The transverse-field Ising model on a 7-site fragment of the triangular lattice, at Γ = 1

With Pauli matrices on 7 sites, H = C − Γ Σ Xᵢ and C = Σ J ZᵢZⱼ over 10 bonds:
J = 1 on 1–3, 2–3, 3–4, 4–5, 4–6, 5–6
J = −1 on 1–2, 3–5, 5–7, 6–7
Bound the lowest energy E₀.

Bounds are rounded outwards (lower ones down, upper ones up), and the values g(b) are rounded down before they are summed. Errors come from the printed bounds.

C is least, −8, in 2 configurations, such as {1,2,4} down, which frustrates 5–6. So −8 − 7×1 = −15 ≤ E₀ ≤ −8. Give each site half of its bonds' energy, of size at most ½Σ|J|. Xᵢ anticommutes with that, so E₀ ≥ −3×√(1² + 1²) − 2×√(1² + 1.5²) − 2×√(1² + 2²) ≥ −12.321. That ignores frustration. Sharing out only 0.95C, and bounding the rest by C's minimum, E₀ ≥ −0.05×8 − 3×√(1² + 0.95²) − 2×√(1² + 1.425²) − 2×√(1² + 1.9²) ≥ −12.314.

No off-diagonal element is positive, so E₀ ≥ min Hψ/ψ over configurations, for any ψ > 0 (Barta). Take ψ = r^(C/2) with r = 0.68. If flipping site i raises C by 2bᵢ, then Hψ/ψ = Σ g(bᵢ) with g(b) = −b/2 − 0.68ᵇ, which is at least −2.214 at b = 4, −1.815 at 3, −1.463 at 2, −1.18 at 1, −1 at 0, −0.971 at −1, −1.163 at −2, −1.681 at −3, −2.677 at −4. The worst configuration at each value of C:
C | configurations | down spins of the worst | Hψ/ψ
−8 | 2 | {1,2,4} | g(4) + g(3) + 4g(2) + g(1) ≥ −11.061
−6 | 4 | {1,2,4,6} | 2g(4) + 2g(2) + g(1) + g(0) + g(−1) ≥ −10.505
−4 | 18 | {3,5,6} | g(4) + g(3) + 2g(2) + g(0) + g(−1) + g(−2) ≥ −10.089
−2 | 20 | {1,2} | 4g(2) + g(0) + g(−1) + g(−3) ≥ −9.504
0 | 38 | {1,2,3,4} | g(2) + 2g(1) + 3g(0) + g(−4) ≥ −9.5
2 | 28 | {1,2,4,5,6} | 3g(2) + g(−1) + g(−2) + g(−3) + g(−4) ≥ −10.881
4 | 6 | {5,6} | g(1) + 2g(0) + g(−1) + 2g(−2) + g(−4) ≥ −9.154
6 | 12 | {4,5,6} | 2g(0) + g(−1) + 2g(−2) + g(−3) + g(−4) ≥ −9.655
So Barta's bound is E₀ ≥ −11.061.

The eigenvector certifies −9.89710 ≤ E₀ ≤ −9.89709. It has mean X ≈ 0.57, and weight ≈ 0.50 on the 2 minima of C. Optimized Barta and Rayleigh bounds, with sizes counted after symmetry, and errors from that upper end relative to the 1.89709 that it gains below −8:
  log ψ ∝ C (1 parameter): −11.029 (60%) and −9.664 (12%)
  a weight per bond (9 parameters): −10.347 (24%) and −9.752 (7.6%)
  + ZᵢZⱼ at distance 2 (14 parameters): −10.085 (9.9%) and −9.869 (1.5%)
  + all ZᵢZⱼ (16 parameters): −10.042 (7.6%) and −9.877 (1.1%)
  + any function of each bᵢ (22 parameters): −9.953 (2.9%) and −9.8921 (0.26%)
Minimizing ⟨H⟩ subject only to ⟨O†O⟩ ≥ 0 needs no enumeration. It gives −10.164 (14%; 54 moments) with O spanned by 1 and single Paulis, −10.164 (14%; 109 moments) with bond ZZ too and −9.910 (0.68%; 527 moments, 0.2 s) with all bond strings.

The two simple lower bounds at other fields, each retuned, with wC shared out among the sites and the rest bounded by C's minimum:
Γ | w | anticommutation ≥ | r | Barta ≥ | E₀ ≤
0.25 | 0.25 | −9.09 | 0.46 | −8.37 | −8.11
3 | 1 | −23.41 | 0.8524 | −22.72 | −21.85
10 | 1 | −70.77 | 0.9514 | −70.54 | −70.25